A moment bootstrap for the infinite-U Hubbard model on a chain with triangles and two sites per cell at n = 5/6

Spin-½ electrons move on an infinite one-dimensional lattice with sites A and B in each cell, and the operators c are projected so that no site is doubly occupied. Each cell's bonds, with the far end's cell offset in brackets, are of three types:
  α: A–B
  β: A–B(1), B–A(1)
  γ: B–B(1)
Coordination numbers are 3 for A, and 5 for B.

  H = −Σ_bonds t T_ij,

with T_ij = Σ_σ (c†_iσ c_jσ + h.c.) and n_i = n_i↑ + n_i↓. Here t = 1. There are n = 5/6 electrons per site, or 5/3 per cell, and e is the ground-state energy per site. Which families of operators raise the lower bound on e most?

Bounds on e are rounded outwards (lower ones down, upper ones up). Gaps and percentages come from the rounded bounds.

For any operators O_a, the matrix ⟨O_a† O_b⟩ is positive semidefinite. The expectation values (moments) of a ground state averaged over the symmetries of H obey this. So the least energy of all symmetric moments that do, and that have the given density, is a lower bound, which a sum of squares certifies. Sites are named by position, so B1 is site B of cell 1. The equations of motion
  [c↑(A1), H] = −[c↑(B0) + c↑(B1) + c↑(B2)] + 0.5 n(A1) [c↑(B0) + c↑(B1) + c↑(B2)] − (S(A1)·σ [c(B0) + c(B1) + c(B2)])↑,
  [c↑(B1), H] = −[c↑(A0) + c↑(B0) + c↑(A1) + c↑(A2) + c↑(B2)] + 0.5 n(B1) [c↑(A0) + c↑(B0) + c↑(A1) + c↑(A2) + c↑(B2)] − (S(B1)·σ [c(A0) + c(B0) + c(A1) + c(A2) + c(B2)])↑
suggest which O to try, with S_i the spin at i and σ the Pauli matrices.

Positive density matrices on single bonds, kept throughout, give e ≥ −0.6938. At that optimum the amplitudes g = ⟨c†_i↑ c_j↑⟩ around site B have Σg² = 3 × 0.079² + 2 × 0.110² ≈ 0.043, within Pauli's limit ⟨n↑⟩(1 − ⟨n↑⟩) = 0.390 × 0.610 ≈ 0.238. Operators are taken from windows: those of radius 0 to 2, counted in bonds, around the site B0 hold 1, 6 and 10 sites. Taking as O every c_i and c†_i in the largest window gives −0.6615. That optimum has Σg² = 0.070² + 2 × 0.081² + 2 × 0.099² ≈ 0.038. The site is empty, spin up or spin down with probabilities 0.206, 0.397 and 0.397, and Cauchy–Schwarz limits Σg² to 0.206 × 0.397 ≈ 0.082. With windows of radius 0, 1 and 2 this bound is −0.6938, −0.6933 and −0.6615.

Upper bounds come from trial states. Uncorrelated sites, filled at random, have energy 0. A Fermi sea with one fixed spin direction on each site (a net spin of 0.42 per site) gives e ≤ −0.3651. Matrix-product states of bond dimension 16, 40 and 100 give e ≤ −0.5127, −0.5163 and −0.5175. A gap is the distance from a lower bound to −0.5175, relative to the energy 0.5175 gained over the uncorrelated sites.

Each round now tries every remaining family and keeps the best. One-site operators fill the window of radius 2, and the others that of radius 1, which has 9 bonds. Here a pair i, j is a bond; a triple i, j, k is any three connected sites; l is two bonds from i; ñ_i = n_i − 2/3. Adjoints and all spin components are included. The 5-site ρ is the density matrix of the sites A0 B0 A1 B1 B2. A ground state also has ⟨[H, O]⟩ = 0, which is tried for number-conserving O of low degree whose equation needs no new moments. Trials above a size limit were skipped. Each entry is the rise of the rounded lower bound, in percent of the distance 0.1440 from −0.6615 to the upper bound, and 0 stands for anything under 0.05.
family | new moments at first | round 1 | round 2 | round 3 | round 4 | round 5 | round 6
{n_i, S_i, c†_i c_j} | 101 | 15.2 | 12.4 | kept | kept | kept | kept
c_i c_j | 32 | 0 | 0 | 0 | 0 | 0 | 0
ñ_i c_j | 74 | 16.5 | 5.1 | 0 | 1.1 | 0.3 | 0.4
S_i c_j | 109 | 42.4 | 9.5 | 1.5 | kept | kept | kept
S_i S_j | 32 | 0 | 0 | 0.4 | 0.6 | 0.2 | 0.5
ñ_i ñ_j | 17 | 0 | 0 | 0.4 | 0.2 | 0.1 | 0.1
c†_i c_j c_k | 496 | 27.2 | 9.4 | 0.3 | not tried | not tried | not tried
ñ_i ñ_j c_k | 190 | 30.4 | 8.2 | 0 | 1.7 | kept | kept
c_i c_j c_k | 301 | 0 | 0 | 0 | 0.1 | 0 | 0
c_i c_l | 26 | 0 | 0 | 0 | 0.1 | 0 | 0
S_i c_l | 78 | 14.0 | 0.2 | 0 | 1.0 | 1.0 | kept
5-site ρ | 508 | 53.3 | kept | kept | kept | kept | kept
⟨[H, O]⟩ = 0 | 0 | no equations | 0 | 0.1 | 0.1 | 0.2 | 0.2
Once S_i c_j is in, the gain from ñ_i ñ_j c_k grows from 0% to 1.7%. Once S_i c_j is in, the gain from ñ_i c_j grows from 0% to 1.1%. Most of what S_i c_j offered in round 1 is also supplied by 5-site ρ. Most of what ñ_i ñ_j c_k offered in round 1 is also supplied by 5-site ρ.

In the ladder each row adds to those above it. The last columns are some uncertified means at one optimum. Sums and limits use their unrounded values.
added | moments | largest matrix | seconds for this solve alone | lower bound | gap | T_ij on α | T_ij on β | T_ij on γ | S_i·S_j on β | S_i·S_j on γ | Σg² | its Cauchy–Schwarz limit
bonds only | 11 | 2 | <0.1 | −0.6938 | 34% | 0.316 | 0.316 | 0.439 | −0.227 | −0.165 | 0.043 | 0.086
c_i | 21 | 10 | <0.1 | −0.6615 | 28% | 0.280 | 0.324 | 0.395 | −0.198 | −0.175 | 0.038 | 0.082
5-site ρ | 529 | 30 | 0.4 | −0.5847 | 13% | 0.255 | 0.269 | 0.377 | −0.119 | −0.106 | 0.031 | 0.086
{n_i, S_i, c†_i c_j} | 573 | 30 | 0.6 | −0.5669 | 9.5% | 0.252 | 0.261 | 0.359 | −0.106 | −0.101 | 0.029 | 0.085
S_i c_j | 606 | 30 | 0.8 | −0.5648 | 9.1% | 0.250 | 0.266 | 0.348 | −0.108 | −0.088 | 0.028 | 0.085
ñ_i ñ_j c_k | 773 | 67 | 1 | −0.5624 | 8.7% | 0.249 | 0.266 | 0.343 | −0.097 | −0.107 | 0.027 | 0.085
S_i c_l | 847 | 79 | 2 | −0.5609 | 8.4% | 0.247 | 0.266 | 0.344 | −0.091 | −0.098 | 0.027 | 0.085
S_i S_j | 861 | 79 | 2 | −0.5602 | 8.3% | 0.247 | 0.264 | 0.346 | −0.098 | −0.099 | 0.027 | 0.085

From the bound −0.5602 after round 6, leaving out 5-site ρ costs 0.0146; S_i c_j costs 0.0059; c_i costs 0.0059; ñ_i ñ_j c_k costs 0.0020; S_i c_l costs 0.0019; {n_i, S_i, c†_i c_j} costs 0.0011; S_i S_j costs 0.0007.

The gap 0.0427 of the best bound splits among the terms of H by the difference of their uncertified means:
term | coefficient per site | mean in the bound | in the best trial state | part of the gap
T_ij on α bonds | −0.5 | 0.247 | 0.249 | −0.001
T_ij on β bonds | −1 | 0.264 | 0.217 | 0.047
T_ij on γ bonds | −0.5 | 0.346 | 0.352 | −0.003

Result: −0.5602 ≤ e ≤ −0.5175, a gap of 8.3%. The best mean-field energy found, −0.3651, is too high by 0.1524 to 0.1951.